Gap of a frustration-free condensate with 3 modes

N bosons with annihilators a, b, c have the Hamiltonian H/N, where H = 2B₁†B₁ + B₂†B₂ + B₃†B₃ + 2B₄†B₄ + 2B₅†B₅ + B₆†B₆ and
B₁ = a² − ab
B₂ = a² − c²
B₃ = ab − ac
B₄ = ab − b²
B₅ = ab − c²
B₆ = bc − c²
Bound the least nonzero level Δ as N → ∞.

All bounds are rounded outwards (lower ones down, upper ones up). The percentage width comes from the printed bounds.

H is a sum of positive terms hᵢⱼ, one for each pair of particles. On monomials in the creation operators it acts by differentiation, and is an integer matrix. Two particles: H = [[6,−2,0,0,0,−2], [−4,7,−1,−4,0,−4], [0,−1,1,0,0,0], [0,−2,0,4,0,0], [0,0,0,0,1,−2], [−2,−2,0,0,−1,8]] on a²,ab,ac,b²,bc,c². So a pair term has norm at most 11.148.

Upper bounds. A condensate φ on which every B vanishes has zero energy. Move one boson to an eigenvector of the weighted sum of ∇B∇Bᵀ/|φ|². That state is an eigenstate of H/N up to an error of order 1/√N, so each nonzero eigenvalue x is at least Δ. For example, by amplitudes a:b:c,
1:1:1 has [[10,−2,−8], [−2,8,−6], [−8,−6,14]]/3, x(3x² − 32x + 76) = 0, so Δ ≤ (16 − 2√7)/3 ≤ 3.5695.

Lower bounds. H² sums products of pair terms that coincide (≥ 0), share one particle (T) or are disjoint (R ≥ 0). If T + tR ≥ κH for n particles and some fixed t, averaging over the n-subsets of N particles gives T + tR(n − 3)/(N − 3) ≥ κH(N − 2)/(n − 2). For large N the left side is at most H², so Δ ≥ κ/(n − 2). For n = 3, κ is the least generalized eigenvalue away from the zero mode. On the class of connected states on which H acts:
a³,a²b,a²c,ab²,abc,ac²,b³,b²c,bc²,c³: H = [[18,−4,0,0,0,−2,0,0,0,0], [−12,20,−2,−8,0,−4,0,0,−2,0], [0,−2,8,0,−2,0,0,0,0,−6], [0,−8,0,18,−1,0,−12,0,−4,0], [0,0,−4,−2,9,−4,0,−4,0,−12], [−6,−4,0,0,−2,10,0,0,0,0], [0,0,0,−4,0,0,12,0,0,0], [0,0,0,0,−2,0,0,6,−2,0], [0,−2,0,−4,0,0,0,−2,10,−6], [0,0,−2,0,−2,0,0,0,−2,24]], T = [[240,−100,4,24,2,−20,0,0,8,0], [−300,340,−40,−208,14,−44,72,0,−8,24], [12,−40,36,16,0,8,0,0,12,−108], [72,−208,16,282,−19,28,−228,4,−44,36], [12,28,0,−38,52,−42,12,−16,28,−216], [−60,−44,8,28,−21,54,0,4,8,12], [0,24,0,−76,2,0,120,0,8,0], [0,0,0,4,−8,4,0,18,−14,12], [24,−8,12,−44,14,8,24,−14,52,−150], [0,8,−36,12,−36,4,0,4,−50,390]], κ = 0.5032
So Δ ≥ 0.503.

Lower bounds on Δ as n grows. Knabe's version uses only the n-particle gap ε and the pair term's norm, and the other columns are κ/(n − 2):
n | largest matrix | gap ε of H ≥ | Knabe (ε − 11.148)/(n − 2) | t = 0 | t = 1 | t = 100 | seconds
3 | 10 | 4.556 | none | 0.503 | 0.503 | 0.503 | 0.03
4 | 15 | 9.17 | none | 1.80 | 2.58 | 3.537 | 0.03
5 | 21 | 13.5 | 0.784 | 2.38 | 2.97 | 3.557 | 0.03
7 | 36 | 20.73 | 1.9164 | 2.76 | 3.23 | 3.5635 | 0.03
10 | 66 | 31.48 | 2.5415 | 2.98 | 3.36 | 3.5661 | 0.04
15 | 136 | 49.35 | 2.93 | 3.03 | 3.44 | 3.5675 | 0.09
25 | 351 | 85.06 | 3.21 | 3.08 | 3.497 | 3.5684 | 0.7

So 3.5684 ≤ Δ ≤ 3.5695, a width of 0.031% of the upper bound. A worst state (uncertified) at n = 25, t = 100 has mean composition 34:34:32%, against 33:33:33% (100% in all before rounding) for the best condensate above.